NH⁷⁺ at a bond length of 0.5, 2sσ state: a lower bound for an excited state, by cutting at its nodes

An electron moves around two fixed nuclei on the z axis: A, of charge 7, at z = −0.25, and B, of charge 1, at z = 0.25. Its distances are a from A and b from B. In atomic units, without the constant Coulomb energy between A and B,
  H = −∇²/2 + V, with V = −7/a − 1/b.
Use the prolate spheroidal coordinates λ = 2(a + b) and μ = 2(a − b), and let p = λ² − μ², so that λ ≥ 1, −1 ≤ μ ≤ 1 and V = 24μ/p − 32λ/p. The eigenfunctions with angular momentum 0 about the axis can be taken to be a function of λ times a function of μ. E is the energy of the one with one node in λ and no nodes in μ, named here by its united-atom limit. Numerically, E ≈ −7.14700 (computed). The task is to prove E ≥ −7.15 without a basis set.

On functions of λ and μ, 0.125p(H + 7.15) acts as the sum of
  L = −(λ² − 1)∂²/∂λ² − 2λ∂/∂λ + 0.89375λ² − 4λ and
  M = −(1 − μ²)∂²/∂μ² + 2μ∂/∂μ + 3μ − 0.89375μ².
Let F be L's eigenvalue with one node, and G be M's with no nodes. If −7.15 is replaced by a higher energy, F + G falls, because p > 0, and it vanishes at E. So the claim is that F + G ≥ 0. Numerically F ≈ 1.53360 and G ≈ −1.53120, so the two lower bounds can afford to lose 0.00240 between them.

To bound an eigenvalue with n nodes, cut the range at any n points. Vanishing there is n conditions, so by the min–max principle the eigenvalue is at least the lowest of the pieces' own lowest eigenvalues, for functions that vanish at the cuts. Nothing is lost if the cuts are at the true nodes. By Barta's inequality, a piece's lowest eigenvalue is at least the infimum of w = Lφ/φ, or Mφ/φ, for any smooth φ that is positive inside it. Take φ to be exp(−S) times a factor that vanishes at the cuts, with separate coefficients in S on each piece. Each round works on one variable, and first tries moving its cuts, if any are free to move. If there are none, or that wins back too little of the loss, it adds a term instead. The terms to try are drawn at random from a short list, with some constants sized from the computed mean of λ on its outermost piece. They are judged by the total over the pieces, since moving the cuts can share out a gain. Optimized values are only computed. The losses come from the printed numbers, as does the final percentage, which is rounded up.

A hydrogen-like 2s orbital with this energy has its radial node at r ≈ 0.264. At that distance from the axis in the midplane, λ = √(1 + 16r²), so first cut at λ = 1.5. With only λ in S, some piece has no bound (computed), so include ln(λ) too.
On 1 ≤ λ ≤ 1.5, with φ = (1.5 − λ) exp(−αλ − β ln(λ)),
  w = −β(λ² − 1)/λ² + 2β + (2α − 4)λ + 0.89375λ² − 2β(λ² − 1)/(λ(1.5 − λ)) − 2α(λ² − 1)/(1.5 − λ) + 2λ/(1.5 − λ) − (β/λ + α)²(λ² − 1).
The best choice is α ≈ 1.21 and β ≈ −0.031, for which inf w ≈ 3.25.
On λ ≥ 1.5, with φ = (λ − 1.5) exp(−αλ − β ln(λ)),
  w = −β(λ² − 1)/λ² + 2β + (2α − 4)λ + 0.89375λ² + 2β(λ² − 1)/(λ(λ − 1.5)) + 2α(λ² − 1)/(λ − 1.5) − 2λ/(λ − 1.5) − (β/λ + α)²(λ² − 1).
The best choice is α ≈ 0.758 and β ≈ 0.663, for which inf w ≈ 0.03.

μ needs no cut.
On −1 ≤ μ ≤ 1, with φ = exp(−αμ),
  w = −α²(1 − μ²) + (3 − 2α)μ − 0.89375μ².
The best choice is α ≈ 1.18, for which inf w ≈ −1.598.

Round 1. The bounds lose 1.5 on F and 0.067 on G, so work on F. The lowest piece is λ ≥ 1.5. A piece's level rises as it shrinks, so adjust the cut numerically, towards equal bounds. Rounded, the new cut is at λ = 1.6986, and inf w on the pieces is 1.5270 and 1.5271.

Round 2. The bounds lose 0.0066 on F and 0.067 on G, so work on G. The best S is about 1.176μ, for which w is −1.570, −1.585, −1.383, −1.045 and −0.551 at μ = −0.9, −0.5, 0, 0.4 and 0.8. Try another term in S:
  term | inf w
  1/(2 + μ) | −1.5721
  ln(2 + μ) | −1.5663
  1/(2 − μ) | −1.5545
  μ⁴ | −1.5759
  μ³ | −1.5669
Keep 1/(2 − μ), so that S = αμ + β/(2 − μ).

Round 3. The bounds lose 0.0066 on F and 0.023 on G, so work on G. The best S is about 1.1μ + 0.73/(2 − μ), for which w is −1.544, −1.547, −1.462, −1.363 and −1.369 at μ = −0.9, −0.5, 0, 0.4 and 0.8. Try another term in S:
  term | inf w
  μ⁶ | −1.5498
  ln(1 + μ²) | −1.5478
  ln(2 + μ) | −1.5419
  1/(2 + μ) | −1.5441
  μ² | −1.5357
Keep μ², so that S = αμ + β/(2 − μ) + γμ².

Round 4. The bounds lose 0.0066 on F and 0.0045 on G, so work on F. An attempt to move the cut gains little. The piece whose bound is furthest below its own computed level is λ ≥ 1.6986, where the best S is about 0.93609λ − 0.0596 ln(λ), for which w is 1.5532, 1.5415, 1.5274, 1.7059 and 3.1687 at λ = 1.8, 2.5, 3.8, 7.1 and 13.7. Try another term in S:
  term | inf w on each piece
  1/λ | 1.5278, 1.5382
  ln(5 + λ) | 1.5278, 1.5339
  λ² | 1.5277, 1.5271
  ln(1 + λ) | 1.5278, 1.5387
On the unbounded piece, λ² or λ³ would send w to −∞, so neither is ever used there, and the last entry in such a row is just the old bound.
Keep ln(1 + λ), which has the highest total, so that S = αλ + β ln(λ) + γ ln(1 + λ).

Round 5. The bounds lose 0.0058 on F and 0.0045 on G, so work on F. The lowest piece is 1 ≤ λ ≤ 1.6986. A piece's level rises as it shrinks, so adjust the cut numerically, towards equal bounds. Rounded, the new cut is at λ = 1.6977, and inf w on the pieces is 1.53353 and 1.53356.

Round 6. The bounds lose 0.00007 on F and 0.0045 on G, so work on G. The best S is about 1.1613μ + 0.6096/(2 − μ) + 0.025μ², for which w is −1.5336, −1.5353, −1.5234, −1.4789 and −1.4496 at μ = −0.9, −0.5, 0, 0.4 and 0.8. Try another term in S:
  term | inf w
  ln(2 − μ) | −1.53129
  1/(2 + μ) | −1.53335
  μ⁶ | −1.53378
  μ⁴ | −1.53282
Keep ln(2 − μ), so that S = αμ + β/(2 − μ) + γμ² + δ ln(2 − μ).

The bounds are now about 1.53353 and −1.53129, whose sum is safely positive. So it is enough to prove F ≥ 1.532 and G ≥ −1.532. On each piece, try subsets of the terms, and keep the fewest that leave room for rounding. Round their coefficients one at a time, optimizing the rest again. With these rounded coefficients, each piece's inequality is one for a polynomial on an interval, and is proved by Bernstein subdivision:
  1 ≤ λ ≤ 1.6977: φ = (1.6977 − λ) exp(−S) with S = 0.946λ − 0.12 ln(1 + λ) gives w ≥ 1.532
  λ ≥ 1.6977: φ = (λ − 1.6977) exp(−S) with S = 0.9453λ − 0.116 ln(1 + λ) gives w ≥ 1.532
  −1 ≤ μ ≤ 1: φ = exp(−S) with S = 0.892μ + 0.135/(2 − μ) − 0.004μ² − 0.8 ln(2 − μ) gives w ≥ −1.532
Hence F + G ≥ 0, and E ≥ −7.15, which is within 0.042% of the computed E.